Quantum Max Cut on a 3-regular graph with 10 vertices and 15 edges

On 10 qubits, hᵢⱼ = (1 − SWAPᵢⱼ)/2 projects on a singlet. Bound the top eigenvalue λ of Σ hᵢⱼ over the 15 edges 1–2, 1–3, 1–10, 2–3, 2–4, 3–4, 4–5, 5–6, 5–7, 6–7, 6–9, 7–8, 8–9, 8–10, 9–10.

Bounds are rounded outwards (lower ones down, upper ones up). Percentages come from the printed bounds, and the share of λ that the matching achieves is rounded down.

Any state's score bounds λ from below. A maximum cut, {1,4,7,9} | {2,3,5,6,8,10}, misses 2–3, 5–6, 8–10, and scores 12/2 as a product state. Singlets on the matching 1–10, 2–3, 4–5, 6–9, 7–8 leave 1/4 on the other edges, and score 5 + 10/4 = 7.5.

From above, a star of d edges has Σh ≤ (d+1)/2, so the positive parts of 2⟨h⟩ − 1 form a fractional matching. Its dual, yᵢ + yⱼ ≥ 1 with y = 1/2 on every vertex, gives λ ≤ (15 + 5)/2 = 10.

Squares of Hermitian operators are nonnegative, and expand by h² = h and {hᵢⱼ, hᵢₖ} = (hᵢⱼ + hᵢₖ − hⱼₖ)/2. Images are under the 8 symmetries generated by (6 7)(8 9), (2 3) and (1 4)(5 10)(6 8)(7 9).
  (10 − 5(h₁,₂ + h₁,₃) − 6h₁,₁₀)² = 100 − 47.5(h₁,₂ + h₁,₃) − 54h₁,₁₀ − 12.5h₂,₃ − 15(h₂,₁₀ + h₃,₁₀), weight 13, 2 images
  (8 − 4h₅,₆ − 3h₆,₇ − 5h₆,₉)² = 64 − 32h₅,₆ − 25.5h₆,₇ − 37.5h₆,₉ − 6h₅,₇ − 10h₅,₉ − 7.5h₇,₉, weight 12, 4 images
  (2 − (h₁,₁₀ + h₈,₁₀ + h₉,₁₀))² = 4 − 2(h₁,₁₀ + h₈,₁₀ + h₉,₁₀) − 0.5(h₁,₈ + h₁,₉ + h₈,₉), weight 105, 2 images
  (3 − 2(h₁,₂ + h₁,₃ + h₂,₃))² = 9 − 6(h₁,₂ + h₁,₃ + h₂,₃), weight 49, 2 images
  (3 − 2(h₅,₆ + h₅,₇ + h₆,₇))² = 9 − 6(h₅,₆ + h₅,₇ + h₆,₇), weight 41, 2 images
The weighted sum is ≥ 0, with constant 2×13×100 + 4×12×64 + 2×105×4 + 2×49×9 + 2×41×9 = 8132. Dropping non-edges, each coefficient of −h should reach 912:
  1–2, 1–3, 2–4, 3–4: 13×47.5 + 49×6 = 911.5, short by 0.5 each
  1–10, 4–5: 13×54 + 105×2 = 912
  2–3: 2×13×12.5 + 2×49×6 = 913
  5–6, 5–7, 8–10, 9–10: 12×32 + 12×6 + 105×2 + 41×6 = 912
  6–7, 8–9: 2×12×25.5 + 105×0.5 + 41×6 = 910.5, short by 1.5 each
  6–9, 7–8: 2×12×37.5 = 900, short by 12 each
Since h ≤ 1, λ ≤ (8132 + 29)/912 < 8.9485.

Diagonalization certifies 8.15408 ≤ λ ≤ 8.15409. Measured from the lower end, the stars are 23% off and these squares 9.7%. At level k of a hierarchy, a semidefinite program finds the best sum of squares of degree-k polynomials in Paulis or swaps:
  Pauli level 1 (15 moments): λ ≤ 10.8751, 33% off
  swap level 1 (150 moments): λ ≤ 8.4818, 4.0% off
  Pauli level 2 (150 moments, 0.2 s): λ ≤ 8.2589, 1.3% off
  swap level 1 plus products of two edges (424 moments, 0.6 s): λ ≤ 8.15409, <0.001% off

Uncertified ⟨h⟩ at swap level 1 (in brackets, the top eigenstate), for one edge of each symmetry class: 0.55 (0.73) on 1–2, 0.71 (0.38) on 1–10, 0.35 (0.00) on 2–3, 0.51 (0.59) on 5–6, 0.41 (0.26) on 6–7, 0.81 (0.80) on 6–9. The relaxation puts 7.556 on the 21 pairs within {1,5…10}, where a total spin ≥ 1/2 allows (7 − 1)(7 + 3)/8 = 7.5. That constraint with its symmetry images gives 8.4739, closing 2% of the gap.

Total spin 5 scores 0. For each lower total spin S, the top eigenvalue, and its bound from swap level 1 with ⟨hS²⟩ = S(S+1)⟨h⟩ imposed:
  S = 4, irrep [9,1], dimension 10 − 1 = 9: 2.5; bound 2.747
  S = 3, irrep [8,2], dimension 45 − 10 = 35: 4.926; bound 5.233
  S = 2, irrep [7,3], dimension 120 − 45 = 75: 6.759; bound 7.053
  S = 1, irrep [6,4], dimension 210 − 120 = 90: 8.043; bound 8.191
  S = 0, irrep [5,5], dimension 252 − 210 = 42: 8.154; bound 8.406
Only S = 0 and 1 have bounds reaching λ.

By the printed squares alone, the matching achieves 7.5/8.9485 ≥ 83.8% of λ.